Choosing operators to bound an ionization energy: 7 electrons in 6 orbitals of the radical [CH]=CCl with its C1–C2 bond stretched to 1.45 Å

The radical C₂H₂Cl (SMILES [CH]=CCl, with its heavy atoms numbered from the left), with its C1–C2 bond stretched from 1.27 to 1.45 Å. We keep 7 electrons in 6 atom-centred combinations of ROHF/def2-SVP orbitals of the doublet, and freeze the other 24. They are 1 = sp(C1→C2), 2 = sp(C2→C1), 3 = p(Cl), 4 = p(C1), 5 = p(C2), 6 = sp(C1).

Let a_p and b_p remove an up and a down electron from orbital p, and E_pq = a_p†a_q + b_p†b_q. Then H = Σ h_pq E_pq + ½ Σ (pq|rs) (E_pq E_rs − δ_qr E_ps) is defined by these rounded integrals, with h_pq = h_qp and (pq|rs) = (qp|rs) = (rs|pq). Any others are set to zero. That can drop small repulsion integrals, apart from their mean field, which we add to h. With that and the rounding, this H is only a model of the active space. Energies are in millihartree.
h11 = −2914, h22 = −2861, h33 = −2044, h44 = −2494, h55 = −2511, h66 = −2455, h12 = −529, h16 = −38, h26 = 67, h34 = −5, h35 = −62, h45 = −79
(11|11) = 826, (11|22) = 529, (11|33) = 198, (11|44) = 607, (11|55) = 391, (11|66) = 562, (22|22) = 828, (22|33) = 253, (22|44) = 388, (22|55) = 613, (22|66) = 365, (33|33) = 537, (33|44) = 176, (33|55) = 263, (33|66) = 178, (44|44) = 595, (44|55) = 316, (44|66) = 513, (55|55) = 606, (55|66) = 295, (66|66) = 573
(12|12) = 14, (14|14) = 79, (15|15) = 3, (16|16) = 60, (24|24) = 3, (25|25) = 76, (26|26) = 7, (35|35) = 2, (45|45) = 6, (46|46) = 34
(11|12) = 16, (11|16) = −10, (11|26) = −4, (11|34) = 5, (11|35) = −4, (11|45) = −7, (22|12) = 12, (22|16) = −8, (22|26) = −29, (22|34) = 2, (22|35) = −8, (22|45) = −8, (33|12) = −3, (33|16) = −7, (33|26) = −14, (33|45) = −2, (44|16) = −2, (44|26) = 7, (44|34) = 5, (44|35) = −3, (44|45) = −13, (55|12) = −4, (55|16) = −2, (55|26) = −17, (55|35) = −3, (55|45) = −14, (66|12) = −3, (66|16) = 22, (66|26) = 13, (66|34) = 4, (66|35) = −2, (66|45) = −13
(12|26) = −3, (12|45) = 6, (14|15) = 7, (14|24) = 5, (14|25) = 23, (14|46) = 16, (14|56) = −3, (15|24) = 3, (15|25) = 4, (16|26) = 4, (23|25) = −5, (24|25) = 6, (24|46) = 2, (25|46) = 3, (25|56) = −5, (46|56) = −2

Let E₁ be the lowest energy of this finite-basis H for 7 electrons with total spin 1/2 (sector 1), and E₂ that for 6 electrons with total spin 1 (sector 2), in the same orbitals. To bound E₂ − E₁ we need both energies from both sides. ⟨H⟩ is linear in the moments γ_pq = ⟨E_pq⟩ and Γ(pq|rs) = ⟨E_pq E_rs⟩ − δ_qr γ_ps, the spin-free one- and two-electron reduced density matrices (RDMs). As H is real, we can take the state to be real, with γ_pq = γ_qp and Γ(pq|rs) = Γ(rs|pq) = Γ(qp|sr). Minimizing ⟨H⟩ over all values of the moments that meet a chosen set of necessary conditions is a semidefinite program, and gives a lower bound (the variational 2-RDM method, or bootstrap).

Our operators are the excitations E_pq, the triplet excitations M_pq = √6 b_p†a_q, the singlet pairs S_pq = b_q a_p + b_p a_q, the triplet pairs T_pq = √6 a_q a_p, the hole pairs S† and T†, and c_p = √2 a_p and c†. The square roots only clear fractions. Averaging a state over all directions of its spin leaves γ and Γ unchanged, so we always do so, for trial states too. Then γ and Γ determine the averages of our operators' products. Normal ordering gives
⟨M_pq†M_rs⟩ = 3δ_pr γ_qs − Γ(qp|rs) − 2Γ(qs|rp)
⟨S_pq†S_rs⟩ = Γ(pr|qs) + Γ(ps|qr)

The N-representability conditions that we impose are:
- Sum rules, two for the number of electrons and one for the total spin: in sector 1, Σ γ_pp = 7, Σ_r Γ(pq|rr) = 6γ_pq and Σ Γ(pq|qp) = −12, and in sector 2, Σ γ_pp = 6, Σ_r Γ(pq|rr) = 5γ_pq and Σ Γ(pq|qp) = −10.
- Box bounds: 0 ≤ γ_pp ≤ 2, 0 ≤ Γ(pp|qq) ≤ 4, and any other γ is within ±1 and Γ within ±2.
- ⟨A†A⟩ ≥ 0 for each single operator A above.
- The square O†O has ⟨O†O⟩ ≥ 0 for every real combination O of the operators in a chosen basis, so that their moment matrix ⟨A†B⟩ is positive semidefinite. It has a block for each type of operator, and the constant 1 counts as type E. Complete blocks give the P (S, T), Q (S†, T†) and G (E, M) conditions.

This H is small enough to diagonalize, so we do that first. To make a trial state for each sector, we take the main kets of its exact lowest state, and optimize and round their amplitudes. Each trial state, which we don't normalize, gives an upper bound. In its kets, pq creates the singlet pair a_p†b_q† + a_q†b_p†, pp creates a_p†b_p†, and a lone p creates a_p†.
ψ₁ = 50|12 33 45 6⟩ + 41|22 33 45 6⟩ + 40|11 33 45 6⟩ + 31|11 33 55 6⟩ + 28|22 33 44 6⟩ + 27|12 33 55 6⟩ + 25|12 33 44 6⟩ + 19|22 33 55 6⟩ + 17|11 33 44 6⟩ − 9|12 34 55 6⟩ − 8|11 34 55 6⟩ + 8|12 33 46 5⟩ + 7|11 33 46 5⟩ + 7|22 33 46 5⟩ − 7|22 34 55 6⟩ + 6|12 35 44 6⟩ + 6|22 35 44 6⟩ − 5|11 33 45 2⟩ − 4|11 33 44 2⟩ + 4|11 35 44 6⟩ + 4|14 25 33 6⟩ + 4|22 33 44 1⟩ + 4|22 33 45 1⟩ − 2|11 22 33 6⟩ − 2|11 33 55 2⟩ − 2|12 46 55 3⟩ + 2|16 33 45 2⟩ − 2|33 55 66 1⟩ − 2|33 55 66 2⟩ − |11 46 55 3⟩ − |22 46 55 3⟩ − |33 45 66 2⟩
Its energy is U₁ ≈ −11312.484, and its correlation energy, counted from the determinant of its most occupied natural orbitals, is 64. The orbitals hold 1.00, 1.01, 1.96, 0.99, 1.05 and 0.99 electrons.

ψ₂ = 50|12 33 4 6⟩ + 49|22 33 4 6⟩ + 43|11 33 5 6⟩ + 43|12 33 5 6⟩ + 36|11 33 4 6⟩ + 33|22 33 5 6⟩ − 28|11 55 3 6⟩ − 26|12 55 3 6⟩ + 20|12 35 4 6⟩ + 19|22 35 4 6⟩ − 19|22 55 3 6⟩ + 17|11 35 4 6⟩ − 17|12 45 3 6⟩ − 16|22 45 3 6⟩ − 15|11 45 3 6⟩ − 12|22 44 3 6⟩ − 10|12 44 3 6⟩ + 8|11 33 2 4⟩ − 8|22 33 1 4⟩ − 7|11 44 3 6⟩ + 5|11 33 2 5⟩ + 5|11 55 4 6⟩ + 5|12 55 4 6⟩ + 5|22 55 4 6⟩ − 4|22 35 1 4⟩ + 3|11 35 2 4⟩ + 3|14 33 2 6⟩ − 3|22 33 1 5⟩ − 2|11 55 2 3⟩ − 2|15 26 3 4⟩ + 2|24 56 1 3⟩ − |11 45 2 3⟩
Its energy is U₂ ≈ −10930.555, and its correlation energy, counted from the determinant of its most occupied natural orbitals, is 36. The orbitals hold 0.99, 1.02, 1.58, 0.66, 0.76 and 0.99 electrons. We also solve each sector with complete blocks beforehand, and use those bounds and the exact energies to decide when to stop.

Each sector's gap is its U minus its lower bound, a gain is a rise of that bound, and the window on E₂ − E₁ is the sum of the two gaps. We use one basis for both sectors. We start with these operators in the basis:
Complete blocks: E, S†, T, T†
The bounds are then −11335.37 and −10967.7.

At each step we look for single operators or groups of up to three that would rule out either sector's minimizer, and shortlist them by cheap estimates that use the trial states. We try each candidate by solving both sectors again, and keep the one that narrows the window most per operator. Those that we show or work through are picked afterwards: the winner, the best for each sector alone, and a sample that favours the better ones. We give each with the lowest eigenvalue that its block would have at each sector's minimizer. It can gain only where that is negative. Choices are made before rounding, and ties or very near ties are broken arbitrarily. Gains, losses and computed bounds follow from the rounded gaps, so a very small gain or loss shows as zero. Moments, matrix entries, weights and other diagnostics are each rounded from unrounded values, so they can disagree in the last digits, or show as zero when small. Numbers are computed in floating point unless they are called proved. Proved bounds are rounded outwards, and their differences come from the printed numbers. By the minimizer we mean the optimal moments, taken near their analytic centre if they aren't unique.

The dual solution is a certificate: it writes ⟨H⟩ as the bound plus nonnegative terms, such as weighted squares. A term's slack is its value in ψ, so the slacks add up to the gap and show where the bound, or ψ, falls short. In a tight certificate, an operator's square can therefore have a large weight only if the operator nearly annihilates ψ. A certificate's split into squares isn't unique, so squares that we quote in different places can come from different splits.

Step 1. The gaps are 22.89 and 37.1. We try 17 candidates, and show 9.
Sector 1. The off-diagonal moments that lower the minimizer's energy most, relative to ψ₁, are Γ(16|61) = −0.60 (−0.53 in ψ₁; coefficient 60 in ⟨H⟩, counting every term with this moment), Γ(14|41) = −0.56 (−0.52 in ψ₁; coefficient 79 in ⟨H⟩) and Γ(25|52) = −0.583 (−0.550 in ψ₁; coefficient 76 in ⟨H⟩).
The minimizer in sector 2 has Γ(12|12) = 0.344 (0.42 in ψ₂; coefficient 14 in ⟨H⟩), Γ(11|22) = 0.628 (0.57 in ψ₂), Γ(12|21) = 0.60 (0.54 in ψ₂; coefficient 14 in ⟨H⟩), γ11 = 0.996, γ12 = 0.974, γ22 = 1.01, Γ(11|11) = 0.392 and Γ(11|12) = 0.496. For O = M11 + 0.9 M21 − 0.4 M12,
⟨O†O⟩ = [3γ11 − 3Γ(11|11)] + 0.81[3γ11 − 2Γ(11|22) − Γ(12|21)] + 0.16[3γ22 − 2Γ(11|22) − Γ(12|21)] − 5.4Γ(11|12) − 0.8[3γ12 − 3Γ(11|12)] + 2.16Γ(12|12) = 1.812 + 0.917 + 0.188 − 2.678 − 1.147 + 0.743 = −0.165, against 0.051 in ψ₂.
add | eigenvalue in sector 1 | in sector 2 | gain in sector 1 | in sector 2
M11, M12, M21 | −0.053 | −0.085 | 2.56 | 3.0
M11, M21, M66 | −0.039 | −0.063 | 1.27 | 1.9
M12, M21, M22 | −0.049 | −0.083 | 2.08 | 3.0
S34, S44 | 0.42 | −0.084 | 0.00 | 2.2
S35, S44 | 0.47 | −0.075 | 0.00 | 1.7
S35, S44, S55 | 0.056 | −0.23 | 0.00 | 2.7
S36, S46 | 0.29 | −0.047 | 0.00 | 1.1
S44, S45 | 0.0046 | −0.092 | 0.00 | 2.2
S44, S45, S55 | −0.034 | −0.22 | 0.14 | 3.2
We keep M11, M12 and M21. The operator M11 + M21 puts an electron into the bonding combination of sp(C1→C2) and sp(C2→C1), φ1 + φ2 (where φ_p is orbital p), which already holds 1.98 electrons. So its square averages to only 0.062 in ψ₂, against 1.7 for M11 alone. The new certificate in sector 2 has M11 in the square of M11 + 0.72 M21 − 0.48 M12, with weight 48.

Step 2. The gaps are 20.33 and 34.1. We try 22 candidates, and show 8.
Sector 2. Terms with most slack, taking at most one from each block: the square of E55 + 0.8 E22 + 0.69 E33 − 2.69 + … with weight 232 has 7; the square of S12† + 0.67 S22† + 0.62 S11† + 0.56 S55† + … with weight 27 has 2.3.
The minimizer in sector 1 has Γ(14|52) = −0.39 (−0.44 in ψ₁; coefficient 46 in ⟨H⟩) and Γ(12|12) = 0.398 (0.419 in ψ₁; coefficient 14 in ⟨H⟩). For A = M11, B = M21, C = M12 and D = M54,
⟨A†A⟩ = 3γ11 − 3Γ(11|11) = 1.738
⟨A†B⟩ = −3Γ(11|12) = −1.461, ⟨B†B⟩ = 3γ11 − 2Γ(11|22) − Γ(12|21) = 1.256
⟨A†C⟩ = 3γ12 − 3Γ(11|12) = 1.461, ⟨B†C⟩ = −3Γ(12|12) = −1.194, ⟨C†C⟩ = 3γ22 − 2Γ(11|22) − Γ(12|21) = 1.27
⟨A†D⟩ = −Γ(11|45) − 2Γ(14|51) = −0.010, ⟨B†D⟩ = −Γ(12|54) − 2Γ(14|52) = −0.19, ⟨C†D⟩ = −Γ(12|45) − 2Γ(15|42) = 0.13, ⟨D†D⟩ = 3γ44 − 2Γ(44|55) − Γ(45|54) = 0.71
So O = A + 0.7B − 0.5C + 0.3D has ⟨O†O⟩ = −0.061, against 0.055 in ψ₁.
add | eigenvalue 1 | eigenvalue 2 | gain 1 | gain 2
M34 | −0.019 | −0.00079 | 1.09 | 0.1
M35 | −0.013 | −0.012 | 1.10 | 0.7
M44 | −0.010 | −0.013 | 0.98 | 1.1
M45 | −0.022 | −0.012 | 1.32 | 0.8
M53 | −0.00024 | −0.0024 | 0.02 | 0.2
M54 | −0.033 | −0.019 | 1.63 | 1.1
S12, S22, S66 | −0.086 | −0.19 | 0.56 | 1.2
S44, S45 | 0.0023 | −0.11 | 0.00 | 2.8
We keep M54, which moves an electron from p(C1) to p(C2) and flips its spin. The new certificate in sector 1 has M54 in the square of M11 + 0.65 M21 − 0.54 M12 + 0.13 M54, with weight 69, and its cross terms with M54 supply 10 of the coefficient 12 of Γ(12|45) in ⟨H⟩.

Step 3. The gaps are 18.70 and 33.0. We try 22 candidates, and show 6.
Sector 2. Slack in each block or other part of the certificate, leaving out any that rounds to zero: box bounds 0.9, single operators 0.9, E 22.2, M 1.7, S† 5.3, T 1.0, T† 1.0.
The minimizer in sector 2 has Γ(11|22) = 0.596 (0.572 in ψ₂) and Γ(12|12) = 0.396 (0.422 in ψ₂; coefficient 14 in ⟨H⟩). For A = M22, B = M12 and C = M21,
⟨A†A⟩ = 3γ22 − 3Γ(22|22) = 1.743
⟨A†B⟩ = −3Γ(12|22) = −1.5001, ⟨B†B⟩ = 3γ22 − 2Γ(11|22) − Γ(12|21) = 1.289
⟨A†C⟩ = 3γ12 − 3Γ(12|22) = 1.414, ⟨B†C⟩ = −3Γ(12|12) = −1.188, ⟨C†C⟩ = 3γ11 − 2Γ(11|22) − Γ(12|21) = 1.22
So O = A + 0.9B − 0.3C has ⟨O†O⟩ = −0.010, against 0.025 in ψ₂.
add | eigenvalue 1 | eigenvalue 2 | gain 1 | gain 2
M22 | −0.0043 | −0.011 | 0.23 | 0.4
M34 | −0.00070 | −0.013 | 0.01 | 0.6
M44 | −0.033 | −0.0072 | 0.16 | 0.6
M44, M45, M66 | −0.066 | −0.025 | 2.24 | 1.6
M66 | −0.014 | −0.014 | 1.11 | 0.9
S44, S45 | −0.00080 | −0.11 | 0.00 | 2.9
We keep M66, which flips the spin in sp(C1). The new certificate in sector 1 has M66 in the square of M11 + 0.64 M21 − 0.54 M12 − 0.06 M66 + …, with weight 74, and its cross terms with M66 supply 16 of the coefficient 60 of Γ(16|61) in ⟨H⟩.

Step 4. The gaps are 17.59 and 32.1. We try 21 candidates, and show 8.
The minimizer in sector 1 has Γ(46|56) = 0.045 (0.00 in ψ₁; coefficient −4 in ⟨H⟩), Γ(46|46) = −0.018 (0.000 in ψ₁; coefficient 34 in ⟨H⟩), Γ(44|45) = 0.438 (0.418 in ψ₁; coefficient −26 in ⟨H⟩), Γ(44|44) = 0.25, Γ(44|55) = 0.80, Γ(45|54) = 0.67 and Γ(66|66) = 0. For O = S66 + 0.9 S44 − 0.6 S45,
⟨O†O⟩ = 2Γ(66|66) + 1.62Γ(44|44) + 0.36[Γ(44|55) + Γ(45|54)] + 3.6Γ(46|46) − 2.4Γ(46|56) − 2.16Γ(44|45) = 0.000 + 0.405 + 0.529 − 0.065 − 0.108 − 0.946 = −0.185, against 0.036 in ψ₁.
add | eigenvalue 1 | eigenvalue 2 | gain 1 | gain 2
M26 | −0.0024 | −0.0043 | 0.18 | 0.4
M43 | −0.000012 | −0.0020 | 0.00 | 0.2
M44 | −0.060 | −0.0040 | 0.56 | 0.4
M55 | −0.0026 | −0.0025 | 0.08 | 0.2
M62 | −0.00025 | −0.000002 | 0.02 | 0.0
S34, S44 | 0.44 | −0.085 | 0.00 | 2.3
S44, S45 | −0.0089 | −0.11 | 0.01 | 3.0
S44, S45, S66 | −0.083 | −0.15 | 0.46 | 3.4
We keep S44 and S45. The new certificate in sector 2 has S45 in the square of S44 − 0.29 S45, with weight 37.

Step 5. The gaps are 17.58 and 29.14. We try 24 candidates, and show 7.
Sector 1. Terms with most slack: the square of E55 + 0.99 E61 + 0.96 E22 − 3.09 + … with weight 28 has 2.6; the square of S66† + 0.64 S12† + 0.59 S22† + 0.55 S44† + … with weight 18 has 1.7; the square of M11 + 0.64 M21 − 0.54 M12 + 0.12 M54 + … with weight 74 has 1.4.
The minimizer in sector 1 has Γ(16|26) = 0.05 (0.00 in ψ₁; coefficient 8 in ⟨H⟩), Γ(16|16) = −0.039 (0.00 in ψ₁; coefficient 60 in ⟨H⟩), Γ(11|11) = 0.42, Γ(11|12) = 0.48, Γ(11|22) = 0.59, Γ(12|21) = 0.56 and Γ(66|66) = 0. For O = S66 + 0.7 S11 − 0.6 S12,
⟨O†O⟩ = 2Γ(66|66) + 0.98Γ(11|11) + 0.36[Γ(11|22) + Γ(12|21)] + 2.8Γ(16|16) − 2.4Γ(16|26) − 1.68Γ(11|12) = 0.00 + 0.41 + 0.41 − 0.11 − 0.12 − 0.81 = −0.22, against 0.019 in ψ₁.
add | eigenvalue 1 | eigenvalue 2 | gain 1 | gain 2
M26 | −0.0024 | −0.0048 | 0.18 | 0.34
M34 | −0.00053 | −0.013 | 0.00 | 0.58
M45 | −0.0053 | −0.010 | 0.14 | 0.70
S11, S12, S66 | −0.18 | −0.23 | 2.52 | 3.17
S12, S22, S66 | −0.20 | −0.26 | 2.47 | 2.75
S36, S46 | 0 | −0.052 | 0.00 | 2.21
S55 | −0.047 | −0.10 | 0.19 | 1.02
We keep S11, S12 and S66. The operator S12 − S11 takes an electron from the antibonding combination of sp(C2→C1) and sp(C1→C2), φ2 − φ1, which holds only 0.03 electrons. So its square averages to only 0.046 in ψ₂, against 1.1 for S12 alone. The new certificate in sector 2 has S12 in the square of S44 + 0.73 S66 + 0.58 S11 − 0.46 S12 − 0.28 S45, with weight 16, and its cross terms with S12 supply 4.2 of the coefficient 6 of Γ(15|24) in ⟨H⟩.

Step 6. The gaps are 15.06 and 25.97. We try 21 candidates, and show 7.
The minimizer in sector 2 has Γ(45|45) = −0.03 (0.07 in ψ₂; coefficient 6 in ⟨H⟩), Γ(33|44) = 1.01, Γ(34|43) = −0.64, Γ(34|44) = 0.09, Γ(35|45) = 0.16, Γ(44|44) = 0.03 and Γ(55|55) = 0.15. For O = S44 − 0.9 S34 + 0.8 S55,
⟨O†O⟩ = 2Γ(44|44) + 0.81[Γ(33|44) + Γ(34|43)] + 1.28Γ(55|55) − 3.6Γ(34|44) + 3.2Γ(45|45) − 2.88Γ(35|45) = 0.06 + 0.30 + 0.19 − 0.32 − 0.10 − 0.46 = −0.33, against 0.061 in ψ₂.
add | eigenvalue 1 | eigenvalue 2 | gain 1 | gain 2
M16 | −0.0042 | −0.0051 | 0.29 | 0.33
M26 | −0.0030 | −0.0033 | 0.22 | 0.23
M35 | −0.0020 | −0.0033 | 0.03 | 0.11
M43, M44, M45 | −0.062 | −0.11 | 1.65 | 2.06
M44 | −0.036 | −0.0088 | 0.32 | 0.90
S34, S55 | −0.036 | −0.18 | 0.46 | 2.87
S35, S55 | −0.041 | −0.20 | 0.44 | 2.20
We keep S34 and S55. The operator S55 − 1.1 S45 takes an electron from the antibonding combination of p(C2) and p(C1), φ5 − 1.1φ4, which holds only 0.15 electrons. So its square averages to only 0.042 in ψ₂, against 0.40 for S55 alone. The new certificate in sector 2 has S55 in the square of S44 + 0.57 S55 − 0.43 S34 − 0.37 S45 + …, with weight 20, and its cross terms with S55 supply −16 of the coefficient −28 of Γ(45|55) in ⟨H⟩.

Step 7. The gaps are 14.60 and 23.10. We try 24 candidates, and show 9.
The minimizer in sector 1 has Γ(26|26) = −0.0080 (0.000 in ψ₁; coefficient 7 in ⟨H⟩), Γ(16|26) = 0.0058 (0.000 in ψ₁; coefficient 8 in ⟨H⟩), Γ(22|22) = 0.431 (0.441 in ψ₁), Γ(11|22) = 0.588, Γ(12|21) = 0.565, Γ(12|22) = 0.489 and Γ(66|66) = 0.0035. For O = S66 + 0.6 S22 − 0.5 S12,
⟨O†O⟩ = 2Γ(66|66) + 0.72Γ(22|22) + 0.25[Γ(11|22) + Γ(12|21)] + 2.4Γ(26|26) − 2Γ(16|26) − 1.2Γ(12|22) = 0.0070 + 0.3103 + 0.2883 − 0.0192 − 0.0116 − 0.5868 = −0.0120, against 0.0091 in ψ₁.
add | eigenvalue 1 | eigenvalue 2 | gain 1 | gain 2
M16 | −0.0042 | −0.0050 | 0.28 | 0.35
M34 | −0.0017 | −0.028 | 0.01 | 1.10
M43, M44, M45 | −0.055 | −0.038 | 1.69 | 1.53
M43, M45 | −0.031 | −0.024 | 0.36 | 1.52
M44 | −0.017 | −0.011 | 0.12 | 1.08
M44, M45 | −0.030 | −0.014 | 1.08 | 1.14
M55 | −0.0064 | −0.0052 | 0.11 | 0.31
S16 | −0.0075 | −0.0044 | 0.15 | 0.06
S22 | −0.016 | −0.010 | 0.28 | 0.05
We keep M44, which flips the spin in p(C1). The new certificate in sector 2 has M44 in the square of M11 + 0.66 M21 − 0.51 M12 − 0.07 M44 + …, with weight 79, and its cross terms with M44 supply 23 of the coefficient 79 of Γ(14|41) in ⟨H⟩.

Step 8. The gaps are 14.48 and 22.02. We try 21 candidates, and show 7.
The minimizer in sector 2 has Γ(55|55) = 0.165 (0.199 in ψ₂), Γ(35|55) = 0.224 (0.199 in ψ₂; coefficient −6 in ⟨H⟩), Γ(33|55) = 1.05, Γ(34|55) = −0.043, Γ(35|53) = −0.17, Γ(35|54) = 0.385, Γ(44|55) = 0.397, Γ(45|54) = 0.152 and Γ(45|55) = 0.207. For O = S55 − 0.6 S45 − 0.3 S35,
⟨O†O⟩ = 2Γ(55|55) + 0.36[Γ(44|55) + Γ(45|54)] + 0.09[Γ(33|55) + Γ(35|53)] − 2.4Γ(45|55) − 1.2Γ(35|55) + 0.36[Γ(34|55) + Γ(35|54)] = 0.330 + 0.198 + 0.079 − 0.497 − 0.269 + 0.123 = −0.036, against 0.022 in ψ₂.
add | eigenvalue 1 | eigenvalue 2 | gain 1 | gain 2
M22, M34, M35 | −0.017 | −0.091 | 0.71 | 2.16
M26 | −0.0064 | −0.0039 | 0.22 | 0.28
M33 | −0.00029 | −0.0023 | 0.01 | 0.17
M35 | −0.0081 | −0.026 | 0.30 | 0.88
M43 | −0.00014 | −0.0012 | 0.01 | 0.07
M45 | −0.027 | −0.0017 | 0.96 | 0.06
S35 | −0.0051 | −0.043 | 0.03 | 0.54
We keep M35, which moves an electron from p(C2) to p(Cl) and flips its spin.

Step 9. The gaps are 14.18 and 21.14. We try 22 candidates, and show 8.
Sector 1. Slack by part: E 6.8, M 2.0, S 0.5, S† 2.0, T 1.7, T† 1.2.
Sector 1. Off the diagonal, the energy is lowered most by Γ(16|61) = −0.61 (−0.53 in ψ₁; coefficient 60 in ⟨H⟩), Γ(14|41) = −0.550 (−0.520 in ψ₁; coefficient 79 in ⟨H⟩) and Γ(46|64) = −0.72 (−0.67 in ψ₁; coefficient 34 in ⟨H⟩).
The minimizer in sector 2 has Γ(33|55) = 1.05 (1.01 in ψ₂) and Γ(35|55) = 0.220 (0.199 in ψ₂; coefficient −6 in ⟨H⟩). For A = M35, B = M55, C = M45 and D = M53,
⟨A†A⟩ = 3γ55 − 2Γ(33|55) − Γ(35|53) = 0.4699
⟨A†B⟩ = −3Γ(35|55) = −0.6612, ⟨B†B⟩ = 3γ55 − 3Γ(55|55) = 1.874
⟨A†C⟩ = −2Γ(34|55) − Γ(35|54) = −0.309, ⟨B†C⟩ = −3Γ(45|55) = −0.627, ⟨C†C⟩ = 3γ55 − 2Γ(44|55) − Γ(45|54) = 1.433
⟨A†D⟩ = −3Γ(35|35) = −0.159, ⟨B†D⟩ = 3γ35 − 3Γ(35|55) = 1.109, ⟨C†D⟩ = −3Γ(35|45) = −0.45, ⟨D†D⟩ = 3γ33 − 2Γ(33|55) − Γ(35|53) = 2.73
So O = A + 0.55B + 0.4C − 0.1D has ⟨O†O⟩ = −0.011, against 0.054 in ψ₂.
add | eigenvalue 1 | eigenvalue 2 | gain 1 | gain 2
M16 | −0.010 | −0.0061 | 0.30 | 0.39
M22 | −0.013 | −0.012 | 0.31 | 0.56
M34 | −0.0082 | −0.034 | 0.14 | 0.57
M43 | −0.0013 | −0.00056 | 0.03 | 0.03
M45 | −0.021 | −0.0065 | 0.70 | 0.13
M45, M53, M55 | −0.037 | −0.064 | 1.13 | 0.57
S26 | −0.0074 | −0.0085 | 0.16 | 0.10
S35 | −0.0054 | −0.024 | 0.02 | 0.23
We keep M22, which flips the spin in sp(C2→C1). The operator M22 + M12 puts an electron into the bonding combination of sp(C2→C1) and sp(C1→C2), φ2 + φ1, which already holds 1.98 electrons. So its square averages to only 0.049 in ψ₂, against 1.7 for M22 alone. The new certificate in sector 2 has M22 in the square of M11 + 0.91 M21 − 0.9 M12 − 0.55 M22 − 0.14 M35 + …, with weight 35, and its cross terms with M22 supply −5.5 of the coefficient −16 of Γ(22|35) in ⟨H⟩.

Step 10. The gaps are 13.87 and 20.58. We try 21 candidates, and show 9.
Sector 2. Terms with most slack: the square of E55 + 0.8 E22 + 0.63 E33 − 2.69 + … with weight 257 has 3.8; the square of M11 + 0.91 M21 − 0.9 M12 − 0.55 M22 + … with weight 35 has 2.3; the square of S12† + 0.72 S11† + 0.71 S33† + 0.49 S45† + … with weight 24 has 1.3.
Sector 2. Off the diagonal, the energy is lowered most by Γ(14|41) = −0.40 (−0.34 in ψ₂; coefficient 79 in ⟨H⟩), Γ(25|52) = −0.44 (−0.37 in ψ₂; coefficient 76 in ⟨H⟩), Γ(16|61) = −0.57 (−0.51 in ψ₂; coefficient 60 in ⟨H⟩) and Γ(25|25) = −0.030 (0.000 in ψ₂; coefficient 76 in ⟨H⟩).
The minimizer in sector 1 has Γ(14|52) = −0.418 (−0.439 in ψ₁; coefficient 46 in ⟨H⟩) and Γ(11|12) = 0.482 (0.487 in ψ₁; coefficient 32 in ⟨H⟩). For A = M12, B = M11, C = M45 and D = M54,
⟨A†A⟩ = 3γ22 − 2Γ(11|22) − Γ(12|21) = 1.282
⟨A†B⟩ = 3γ12 − 3Γ(11|12) = 1.4697, ⟨B†B⟩ = 3γ11 − 3Γ(11|11) = 1.723
⟨A†C⟩ = −Γ(12|54) − 2Γ(14|52) = −0.117, ⟨B†C⟩ = −Γ(11|45) − 2Γ(14|51) = 0.024, ⟨C†C⟩ = 3γ55 − 2Γ(44|55) − Γ(45|54) = 0.868
⟨A†D⟩ = −Γ(12|45) − 2Γ(15|42) = 0.071, ⟨B†D⟩ = −Γ(11|45) − 2Γ(14|51) = 0.024, ⟨C†D⟩ = −3Γ(45|45) = −0.718, ⟨D†D⟩ = 3γ44 − 2Γ(44|55) − Γ(45|54) = 0.738
So O = A − 0.9B + 0.5C + 0.4D has ⟨O†O⟩ = −0.019, against 0.081 in ψ₁.
add | eigenvalue 1 | eigenvalue 2 | gain 1 | gain 2
M16 | −0.015 | −0.0053 | 0.41 | 0.12
M26 | −0.010 | −0.0028 | 0.31 | 0.04
M34 | −0.0061 | −0.041 | 0.10 | 0.72
M43 | −0.0016 | −0.0010 | 0.03 | 0.03
M43, M45 | −0.060 | −0.072 | 1.18 | 0.42
M45 | −0.025 | −0.0078 | 0.61 | 0.10
M53, M55 | −0.033 | −0.062 | 0.54 | 0.64
S16 | −0.0078 | −0.010 | 0.16 | 0.09
S22 | −0.013 | −0.012 | 0.27 | 0.06
We keep M34, which moves an electron from p(C1) to p(Cl) and flips its spin. The new certificate in sector 2 has M34 in the square of M11 + 0.98 M21 − 0.93 M12 + 0.2 M54 + 0.19 M34 + …, with weight 32, and its cross terms with M34 supply −4.8 of the coefficient −6 of Γ(35|44) in ⟨H⟩.

Step 11. The gaps are 13.77 and 19.86. We try 20 candidates, and show 8.
The minimizer in sector 1 has Γ(46|64) = −0.73 (−0.67 in ψ₁; coefficient 34 in ⟨H⟩). For A = S46, B = S56 and C = S15,
⟨A†A⟩ = Γ(44|66) + Γ(46|64) = 0.25736
⟨A†B⟩ = Γ(45|66) + Γ(46|65) = 0.42452, ⟨B†B⟩ = Γ(55|66) + Γ(56|65) = 0.7044
⟨A†C⟩ = Γ(14|56) + Γ(16|54) = −0.0105, ⟨B†C⟩ = Γ(15|56) + Γ(16|55) = 0.0397, ⟨C†C⟩ = Γ(11|55) + Γ(15|51) = 0.64
So O = A − 0.6B + 0.05C has ⟨O†O⟩ = −0.00031, against 0.071 in ψ₁.
add | eigenvalue 1 | eigenvalue 2 | gain 1 | gain 2
M16 | −0.016 | −0.0073 | 0.37 | 0.22
M26 | −0.011 | −0.0061 | 0.27 | 0.18
M33 | −0.0018 | −0.00026 | 0.01 | 0.01
M43, M45 | −0.054 | −0.075 | 1.11 | 0.67
M45 | −0.022 | −0.0026 | 0.60 | 0.02
S15, S46, S56 | −0.00024 | −0.038 | 0.00 | 0.59
S33, S35 | −0.0056 | −0.086 | 0.04 | 0.89
S35 | −0.0039 | −0.020 | 0.03 | 0.26
We keep M43 and M45.

Step 12. The gaps are 12.66 and 19.19. We try 18 candidates, and show 7.
Sector 2. Slack by part: E 11.9, M 2.5, S 0.6, S† 2.6, T 0.8, T† 0.8.
The minimizer in sector 2 has Γ(35|55) = 0.223 (0.199 in ψ₂; coefficient −6 in ⟨H⟩), Γ(55|55) = 0.167 (0.199 in ψ₂), Γ(35|35) = 0.050 (0.070 in ψ₂; coefficient 2 in ⟨H⟩), Γ(33|33) = 1.11, Γ(33|35) = 0.560, Γ(33|55) = 1.05 and Γ(35|53) = −0.17. For O = S35 − S55 − 0.4 S33,
⟨O†O⟩ = [Γ(33|55) + Γ(35|53)] + 2Γ(55|55) + 0.32Γ(33|33) − 4Γ(35|55) − 1.6Γ(33|35) + 1.6Γ(35|35) = 0.880 + 0.334 + 0.355 − 0.892 − 0.896 + 0.080 = −0.139, against 0.037 in ψ₂.
add | eigenvalue 1 | eigenvalue 2 | gain 1 | gain 2
M16 | −0.015 | −0.0060 | 0.39 | 0.18
M26 | −0.013 | −0.0064 | 0.43 | 0.18
M26, M55 | −0.022 | −0.013 | 0.82 | 0.28
M53, M55 | −0.013 | −0.025 | 0.24 | 0.23
M55 | −0.011 | −0.0076 | 0.19 | 0.08
M62 | −0.00038 | −0.00022 | 0.00 | 0.00
S33, S35 | −0.0036 | −0.083 | 0.07 | 1.08
We keep M26, which moves an electron from sp(C1) to sp(C2→C1) and flips its spin.

Step 13. The gaps are 12.23 and 19.01. We try 19 candidates, and show 6.
Sector 1. Terms with most slack: the square of E64 + 0.79 E14 − 0.66 E46 − 0.53 E65 + … with weight 20 has 1.7; the square of M11 − 0.51 M12 + 0.44 M21 + 0.35 M44 + … with weight 61 has 1.6; the square of S11 − 0.85 S12 + 0.7 S44 + 0.52 S66 + … with weight 16 has 0.7.
The minimizer in sector 2 has Γ(35|55) = 0.222 (0.199 in ψ₂; coefficient −6 in ⟨H⟩), Γ(55|55) = 0.168 (0.199 in ψ₂), Γ(35|35) = 0.049 (0.070 in ψ₂; coefficient 2 in ⟨H⟩), Γ(33|33) = 1.11, Γ(33|35) = 0.561, Γ(33|55) = 1.05 and Γ(35|53) = −0.17. For O = S35 − S55 − 0.4 S33,
⟨O†O⟩ = [Γ(33|55) + Γ(35|53)] + 2Γ(55|55) + 0.32Γ(33|33) − 4Γ(35|55) − 1.6Γ(33|35) + 1.6Γ(35|35) = 0.880 + 0.336 + 0.355 − 0.888 − 0.898 + 0.078 = −0.137, against 0.037 in ψ₂.
add | eigenvalue 1 | eigenvalue 2 | gain 1 | gain 2
M53 | −0.0014 | −0.0019 | 0.06 | 0.03
M53, M55, M61 | −0.013 | −0.027 | 0.66 | 0.33
M55 | −0.011 | −0.0058 | 0.39 | 0.10
S22 | −0.015 | −0.024 | 0.38 | 0.08
S33 | −0.000003 | −0.0028 | 0.00 | 0.00
S33, S35 | −0.0027 | −0.082 | 0.06 | 1.11
We keep S33 and S35. To see why S35 and S33 go together, note that S35|12 35 4 6⟩ = S33|12 33 4 6⟩ and S35|12 45 3 6⟩ = −0.5 S33|12 33 4 6⟩. In ψ₂, |12 35 4 6⟩, |12 45 3 6⟩ and |12 33 4 6⟩ have amplitudes 20, −17 and 50, so they cancel in S35 − 0.57 S33. Its square averages to 0.33 in ψ₂, against 0.83 for S35 alone. The new certificate in sector 2 has S33 in the square of S35 − S55 − 0.81 S44 − 0.46 S33 + …, with weight 9.0.

Step 14. The gaps are 12.17 and 17.90. We try 16 candidates, and show 8.
The minimizer in sector 1 has Γ(26|26) = −0.005 (0.000 in ψ₁; coefficient 7 in ⟨H⟩) and Γ(16|26) = 0.0032 (0.0002 in ψ₁; coefficient 8 in ⟨H⟩). For A = S66, B = S22, C = S12 and D = S55,
⟨A†A⟩ = 2Γ(66|66) = 0.0039
⟨A†B⟩ = 2Γ(26|26) = −0.0105, ⟨B†B⟩ = 2Γ(22|22) = 0.870
⟨A†C⟩ = 2Γ(16|26) = 0.0065, ⟨B†C⟩ = 2Γ(12|22) = 0.9762, ⟨C†C⟩ = Γ(11|22) + Γ(12|21) = 1.134
⟨A†D⟩ = 2Γ(56|56) = 0.006, ⟨B†D⟩ = 2Γ(25|25) = −0.072, ⟨C†D⟩ = 2Γ(15|25) = 0.037, ⟨D†D⟩ = 2Γ(55|55) = 0.67
So O = A + 0.6B − 0.56C + 0.09D has ⟨O†O⟩ = −0.0082, against 0.012 in ψ₁.
add | eigenvalue 1 | eigenvalue 2 | gain 1 | gain 2
M16 | −0.013 | −0.010 | 0.10 | 0.11
M33, M53 | −0.0014 | −0.018 | 0.06 | 0.27
M55 | −0.011 | −0.0030 | 0.39 | 0.07
M61, M62 | −0.020 | −0.010 | 0.39 | 0.34
S16 | −0.0069 | −0.020 | 0.16 | 0.08
S22 | −0.018 | −0.025 | 0.43 | 0.16
S26 | −0.0085 | −0.016 | 0.24 | 0.06
S36, S46 | 0 | −0.013 | 0.00 | 0.20
We keep S22, which takes a singlet pair from sp(C2→C1). The operator S22 − S12 takes an electron from the antibonding combination of sp(C2→C1) and sp(C1→C2), φ2 − φ1, which holds only 0.03 electrons. So its square averages to only 0.035 in ψ₁, against 0.88 for S22 alone. The new certificate in sector 1 has S22 in the square of S12 − 0.64 S22 − 0.55 S11 − 0.43 S55 + …, with weight 18, and its cross terms with S22 supply 19 of the coefficient 76 of Γ(25|25) in ⟨H⟩.

With 22 operators added, the gaps are 11.74 and 17.74. We stop here, because little is left to gain in this way. Complete blocks would leave 10.12 and 15.56.

The sum-of-squares certificate for the conditions that we chose, rounded to rational numbers and verified in exact arithmetic, proves E₁ ≥ −11324.23. These are some of its main squares:
weight | operator | slack
363 | E22 + 0.5 E55 − 0.38 E21 − 1.77 + … | 0.6
221 | E11 + 0.44 E21 − 0.42 E12 − 0.4 + … | 0.3
58 | M11 − 0.59 M12 + 0.48 M21 + 0.33 M44 + … | 1.6
43 | M22 − 0.68 M21 + 0.46 M12 − 0.26 M34 + … | 0.7
Note that E11|11 33 45 6⟩ = E12|12 33 45 6⟩. These kets have amplitudes 40 and 50 in ψ₁, so they cancel in E11 − 0.8 E12. Its square averages to 0.090 in ψ₁, against 1.4 for E11 alone.

The sum-of-squares certificate for the conditions that we chose, rounded to rational numbers and verified in exact arithmetic, proves E₂ ≥ −10948.30. These are some of its main squares:
weight | operator | slack
489 | E22 + 0.5 E55 − 0.37 E21 − 1.96 + … | 1.4
178 | E11 + 0.45 E21 − 0.41 E12 − 1.22 + … | 0.4
131 | E55 + 0.72 E33 − 0.35 E54 − 1.96 + … | 1.6
58 | M22 − 0.59 M21 + 0.56 M12 + 0.11 M35 + … | 1.4

With the trial states, we have proved −11324.23 ≤ E₁ ≤ −11312.48 and −10948.30 ≤ E₂ ≤ −10930.55, and so 364.18 ≤ E₂ − E₁ ≤ 393.68. In particular, sector 1 is the lower. This holds for this rounded H, and is not a bound for the real molecule. Our earlier diagonalization gave E₂ − E₁ ≈ 380.15.